Nine particles with a power-law potential: the lowest level of each permutation symmetry

Nine particles of equal mass move in the three-dimensional continuum at zero total momentum, with H = Σpᵢ²/2m + Σv(rᵢⱼ) over 36 pairs and v(r) = r⁶. Units are ħ = m = 1. Functions of their positions are sorted by Young diagrams, from the symmetric [9] to the antisymmetric [1,1,1,1,1,1,1,1,1]. Bound the bottom E of the spectrum for each diagram with at most four rows. Which orderings follow?

Bounds and ranges are rounded outwards (lower ends down, upper ends up). Gaps come from the printed numbers.

Pairs. At zero total momentum H is the sum over pairs of ap² + v with a = 2/9 (Hall–Post), so an even pair is above that operator's lowest even level, and an odd pair above its lowest odd one. These are at least 1.404 and 2.739. On average, even pairs outnumber odd ones by the diagram's content, Σ(column − row).
Stars. H is also half the sum, over each choice of a central particle, of the others moving independently around it in ap² + v with a = 1/8 (Lévy-Leblond). They must fill its levels as if each column of the diagram were one kind of fermion. Let Fₙ be the sum of the lowest n states; labels such as 1p count the levels within a partial wave. A column of length n then contributes [(9 − n)Fₙ + nFₙ₋₁]/2. The lowest states are at or above 0.912 (1s) and 1.779 (1p ×3).
diagram | content | even, odd pairs | pairs: E ≥
[9] | 36 | 36, 0 | 50.54
[8,1] | 27 | 31.5, 4.5 | 56.55
[7,2] | 20 | 28, 8 | 61.22
[7,1,1] | 18 | 27, 9 | 62.55
[6,3] | 15 | 25.5, 10.5 | 64.56
[6,2,1] | 12 | 24, 12 | 66.56
[6,1,1,1] | 9 | 22.5, 13.5 | 68.56
[5,4] | 12 | 24, 12 | 66.56
[5,3,1] | 8 | 22, 14 | 69.23
[5,2,2] | 6 | 21, 15 | 70.56
[5,2,1,1] | 4 | 20, 16 | 71.90
[4,4,1] | 6 | 21, 15 | 70.56
[4,3,2] | 3 | 19.5, 16.5 | 72.57
[4,3,1,1] | 1 | 18.5, 17.5 | 73.90
[4,2,2,1] | −1 | 17.5, 18.5 | 75.24
[3,3,3] | 0 | 18, 18 | 74.57
[3,3,2,1] | −3 | 16.5, 19.5 | 76.57
[3,2,2,2] | −6 | 15, 21 | 78.57
Stars beat pairs for none of these; for [3,2,2,2] they give 5 F₄ + 4 F₃ + 4 F₁ ≥ 52.77.

Upper bounds come from one determinant for each column, a product that has exactly that symmetry because the columns fill nested sets of oscillator orbitals, the lowest being exp(−r²/2s), filled in the order x, y, z, xx, xy, xz, yy, …. With Q quanta, their internal kinetic energy is (Q + 12)/2s, and their potential energy is a sum of Talmi integrals Iₖ, the means of v in the densities r²ᵏ exp(−r²/2s). As v is convex in r², any tangent α + λr² lies below it, and that solvable problem bounds E from the same side (envelope theory). The gap to the best lower bound is relative to the trial state's kinetic energy.
diagram | Q | ⟨V⟩ | s | E ≤ | envelope: E ≥ | gap
[9] | 0 | 36I₀ | 0.152 | 52.75 | 37.56 | 5.6%
[8,1] | 1 | (63/2)I₀ + (9/2)I₁ | 0.146 | 59.23 | 42.35 | 6.0%
[7,2] | 2 | (111/4)I₀ + (15/2)I₁ + (3/4)I₂ | 0.142 | 65.90 | 47.33 | 9.5%
[7,1,1] | 2 | 27I₀ + 9I₁ | 0.142 | 65.54 | 47.33 | 6.1%
[6,3] | 3 | (99/4)I₀ + 9I₁ + (9/4)I₂ | 0.138 | 72.73 | 52.49 | 15%
[6,2,1] | 3 | (47/2)I₀ + (23/2)I₁ + I₂ | 0.139 | 72.18 | 52.49 | 10%
[6,1,1,1] | 3 | (45/2)I₀ + (27/2)I₁ | 0.139 | 71.73 | 52.49 | 5.9%
[5,4] | 4 | (45/2)I₀ + 9I₁ + (9/2)I₂ | 0.134 | 79.72 | 57.83 | 22%
[5,3,1] | 4 | (83/4)I₀ + (25/2)I₁ + (11/4)I₂ | 0.135 | 79.00 | 57.83 | 16%
[5,2,2] | 4 | 20I₀ + 14I₁ + 2I₂ | 0.136 | 78.69 | 57.83 | 14%
[5,2,1,1] | 4 | (77/4)I₀ + (31/2)I₁ + (5/4)I₂ | 0.136 | 78.37 | 57.83 | 11%
[4,4,1] | 5 | (75/4)I₀ + 12I₁ + (21/4)I₂ | 0.132 | 85.99 | 63.33 | 24%
[4,3,2] | 5 | (35/2)I₀ + (29/2)I₁ + 4I₂ | 0.133 | 85.50 | 63.33 | 20%
[4,3,1,1] | 5 | (67/4)I₀ + 16I₁ + (13/4)I₂ | 0.133 | 85.21 | 63.33 | 18%
[4,2,2,1] | 5 | 16I₀ + (35/2)I₁ + (5/2)I₂ | 0.133 | 84.91 | 63.33 | 15%
[3,3,3] | 6 | 15I₀ + 15I₁ + 6I₂ | 0.13 | 92.21 | 69.00 | 25%
[3,3,2,1] | 6 | (55/4)I₀ + (35/2)I₁ + (19/4)I₂ | 0.131 | 91.75 | 69.00 | 22%
[3,2,2,2] | 6 | (51/4)I₀ + (39/2)I₁ + (15/4)I₂ | 0.131 | 91.37 | 69.00 | 19%

What follows. The bounds order 78 of the 153 pairs of diagrams, through chains of these steps: [9] is below [8,1]; [8,1] is below [7,2], [7,1,1] and [6,3]; [7,2] and [7,1,1] are below [6,2,1], [6,1,1,1], [5,4], [5,3,1], [5,2,2] and [4,4,1]; [6,3] is below [4,3,1,1], [4,2,2,1], [3,3,3], [3,3,2,1] and [3,2,2,2]; [6,2,1] is below [4,3,2], [4,3,1,1], [4,2,2,1], [3,3,3], [3,3,2,1] and [3,2,2,2]; [6,1,1,1] is below [5,2,1,1], [4,3,2], [4,3,1,1], [4,2,2,1], [3,3,3] and [3,3,2,1]; and more. Among them are [7,1,1] < [5,4], [6,1,1,1] < [4,3,2] and [6,1,1,1] < [3,3,3], where neither diagram comes from the other by moving boxes downwards. The step from [9] to [8,1] costs between 3.8 and 8.7.